Stark shift of 5-methylisothiazole at 3 kV/cm

Treat 5-methylisothiazole (SMILES Cc1ccns1) as a rigid rotor with principal axes a, b and c, ignoring nuclear spin. Its calculated dipole (B3LYP/def2-SVPD) is 2.71 D along the a axis and 1.4 D along the b axis. With no angular momentum about the field, a state is a function of the field's direction n = (x, y, z) in the frame (a, b, c). In GHz, with its rounded rotational constants, a coupling of 0.5034 per D·kV/cm and L = −i n×∇ on the unit sphere,

H = 5.59 L_x² + 3.1 L_y² + 2.02 L_z² − 4.09x − 2.11y.

Bound its lowest eigenvalue E, and how well 3 kV/cm orients the dipole. All claims are about this model, not about experiment.

Bounds, including derived ones and any figure marked "at least", are rounded outwards (lower ones down, upper ones up), and the field term's minimum is rounded down. Gaps and percentages come from the printed bounds.

The field term alone gives E ≥ −4.60220. To use the kinetic energy, take Barta's bound E ≥ min Hψ/ψ with ψ = exp(k·n). The linear part of this local energy is (5.12k_x − 4.09)x + (7.61k_y − 2.11)y, when k_z = 0, and the rest is −5.59(n×k)_x² − 3.1(n×k)_y² − 2.02(n×k)_z². Cancelling the linear part, with k ≈ (0.799, 0.277, 0), proves E ≥ −2.41. The better choice k = (0.56, 0.21, 0) has

Hψ/ψ ≈ −1.2228x − 0.5119y − 0.0891x² + 0.4751xy − 0.6335y² − 1.2187z².

Add 1.219(x² + y² + z² − 1), which is zero, and complete the squares:

1.13(x + 0.2102y − 0.5411)² + 0.5356(y − 0.2379)² + 0.000321z² − 1.5801.

Done in exact fractions, this gives E ≥ −1.581.

From above, k = (0.7, 0.25, 0) has |⟨n⟩| = coth 2|k| − 1/(2|k|) = 0.4351168, with |k| = 0.7433034, and energy (0.4351168/0.7433034)(2.56·0.7² + 3.805·0.25² − 4.09·0.7 − 2.11·0.25). Hence E ≤ −1.1112.

For a convergent ladder, keep the spherical harmonics up to J, and within the rest replace the field term by its minimum, about −4.60220. That lowers H and leaves only shell J + 1 coupled; higher shells lie above 2.02(J + 2)(J + 3) − 4.60220. At J = 0 the coupled levels solve E = −4.09²/[3(0.518 − E)] − 2.11²/[3(3.008 − E)], the rest of shell 1 lies at 4.088, and the bound is the least of all these.

J | lower | Ritz (upper) | gap/|E| | time
0 | −2.3 | 0 | 205% | 6 ms
1 | −1.138 | −1.071 | 6.0% | 6 ms
2 | −1.11988 | −1.11931 | 0.051% | 8 ms
3 | −1.1197999 | −1.1197981 | 0.00016% | 6 ms
4 | −1.1197998 | −1.1197997 | 8.9×10⁻⁶% | 7 ms

So the exponentials miss E by 41% from below and 0.77% from above, and the ladder passes them at J = 1 and J = 2. Second-order perturbation theory, −(4.09²/5.12 + 2.11²/7.61)/3 = −1.284, is too low by at least 0.16. Harmonic libration about the field, with quanta 4.312 and 5.775, gives half their sum less 4.60220, or 0.441, too high by at least 1.5. Taken alone, the dipole along a gives [−0.96088, −0.96087] and the dipole along b gives [−0.19161, −0.19160]; their sum is too low by at least 0.032.

E is concave in the field, and its slope against the relative field is −√(4.09² + 2.11²)⟨cos⟩, for the angle between dipole and field. At 2.97 and 3.03 kV/cm it is at least −1.09994 and −1.13979, against at most −1.11979 midway. So (−1.09994 + 1.11979)/0.01 ≤ √(4.09² + 2.11²)⟨cos⟩ ≤ (−1.11979 + 1.13979)/0.01, and for 5-methylisothiazole ⟨cos⟩ lies in [0.4313, 0.4346]. The last Ritz state has ⟨n⟩ = (0.41, 0.149, 0), uncertified, for a dipole along (0.889, 0.458, 0). The next eigenvalue of this H, 5.12 above E without a field, lies in [5.464132, 5.464133] by the last row's matrices, which is 6.58393 to 6.58394 above it.

Gaps and ratios use the printed bounds unless stated. Intermediate decimals and uncertified values are each rounded from full precision. The comparisons with E use the table's best bounds, which are tighter than the worked exponentials'.